Bound states of a waveguide dead end with one lead

· A B · · · ·
· C D · · · ·
E F G H · · ↑
I J · K L M N
· · · O · P ·

The lettered columns are 5, 5, 4, 3, 5, 3 and 5 wide, and the rows, from the top, 3, 3, 3, 4 and 5 high. The arrow continues its row or column to infinity. With hard walls, bound the eigenvalues λₙ of −∇² below the continuum.

Bounds are rounded outwards (lower ones down, upper ones up). Gaps and binding energies come from the printed numbers.

The lead is 5 wide, so the continuum's edge is π²/25 = 0.3947842. Hersch's method gives each shared border its own number p, and adds p∫ψ² over that border to the energy on one side and −p∫ψ² on the other, which changes nothing in total. Each piece then separates into intervals with these Robin coefficients at their ends (∞ at walls), and λ₁ is at least the lowest piece's level. The table gives each interval's two coefficients and its ground state, with rounded constants and coordinates measured within the piece, and adds up the exact levels, each rounded down.

piece | x ends: ground state | y ends: ground state | level ≥
A | (∞, 0.07): sin(0.353x) | (−0.27, ∞): sin(0.247(3−y)) | 0.124 + 0.060 = 0.184
B | (−0.07, ∞): sin(0.342(4−x)) | (−0.26, ∞): sin(0.265(3−y)) | 0.117 + 0.070 = 0.187
C | (∞, 0.12): sin(0.376x) | (−0.07, 0.27): cos(0.199y + 0.34) | 0.141 + 0.039 = 0.180
D | (−0.12, ∞): sin(0.297(4−x)) | (0.06, 0.26): cos(0.302y − 0.20) | 0.087 + 0.091 = 0.178
E | (∞, −0.33): sinh(0.298x) | (0, ∞): cos(πy/6) | −0.089 + 0.274 = 0.185
F | (0.33, 0.27): cos(0.308x − 0.82) | (0.21, 0.07): cos(0.289y − 0.63) | 0.094 + 0.083 = 0.177
G | (−0.27, 0.65): sinh(0.233(4−x) + 0.38) | (∞, −0.06): sin(0.482y) | −0.055 + 0.232 = 0.177
H | (−0.65, ∞): sinh(0.619(3−x)) | (0.63, ∞): sin(0.755(3−y)) | −0.384 + 0.570 = 0.186
I | (∞, −0.15): sin(0.169x) | (∞, 0): sin(πy/8) | 0.028 + 0.154 = 0.182
J | (0.15, ∞): sin(0.388(5−x)) | (∞, −0.21): sin(0.170y) | 0.150 + 0.029 = 0.179
K | (∞, 0.66): sin(0.762x) | (0.95, −0.63): sinh(0.628y + 0.80) | 0.580 − 0.395 = 0.185
L | (−0.66, 0.47): cosh(0.660(5−x) + 0.89) | (∞, ∞): sin(πy/4) | −0.436 + 0.616 = 0.180
M | (−0.47, 0.39): cosh(0.475(3−x) + 1.2) | (0.95, ∞): sin(0.638(4−y)) | −0.226 + 0.406 = 0.180
N | (−0.39, ∞): sinh(0.371(5−x)) | (∞, 0.46): sin(0.564y) | −0.138 + 0.317 = 0.179
O | (∞, ∞): sin(πx/3) | (∞, −0.95): sinh(0.950y) | 1.096 − 0.903 = 0.193
P | (∞, ∞): sin(πx/3) | (∞, −0.95): sinh(0.950y) | 1.096 − 0.903 = 0.193

The lead at N, with p = −0.46, has π²/25 − 0.46² ≥ 0.183. So λ₁ ≥ 0.177.

Cutting off a lead 1.5 widths down with a Robin wall of coefficient κ leaves a tail that costs at least its threshold minus κ². So λₙ is at least the smaller of that and the cut region's n-th level, which finite elements bound by Lehmann–Goerisch. The same functions, with tails that decay at the rate κ, give upper bounds. Binding is the edge minus the upper bound.

n | κ | lower | upper | binding/edge | gap/binding
1 | 0.4393 | 0.201752 | 0.201755 | 48.9% | 0.0016%
2 | 0.3001 | 0.304680 | 0.304682 | 22.8% | 0.0022%

Neumann cuts at the arrows' tails leave level 3 at or above 0.4041, so exactly two levels lie below the edge. The maps give the trial probabilities in percent (uncertified), with the sign of ψ, or ± where both signs matter.

n = 1, with under 1% in the lead:
 ·  6  4  ·  ·  ·  ·
 · 26 13  ·  ·  ·  ·
 4 28  6 <1  ·  ·  ·
 4  9  · <1 <1 <1 <1
 ·  ·  · <1  · <1  ·

n = 2, with under 1% in the lead:
  ·  −6  −4   ·   ·   ·   ·
  · −10 −11   ·   ·   ·   ·
+13 +11  −2  <1   ·   ·   ·
+23 +20   ·  <1  <1  <1  <1
  ·   ·   ·  <1   ·  <1   ·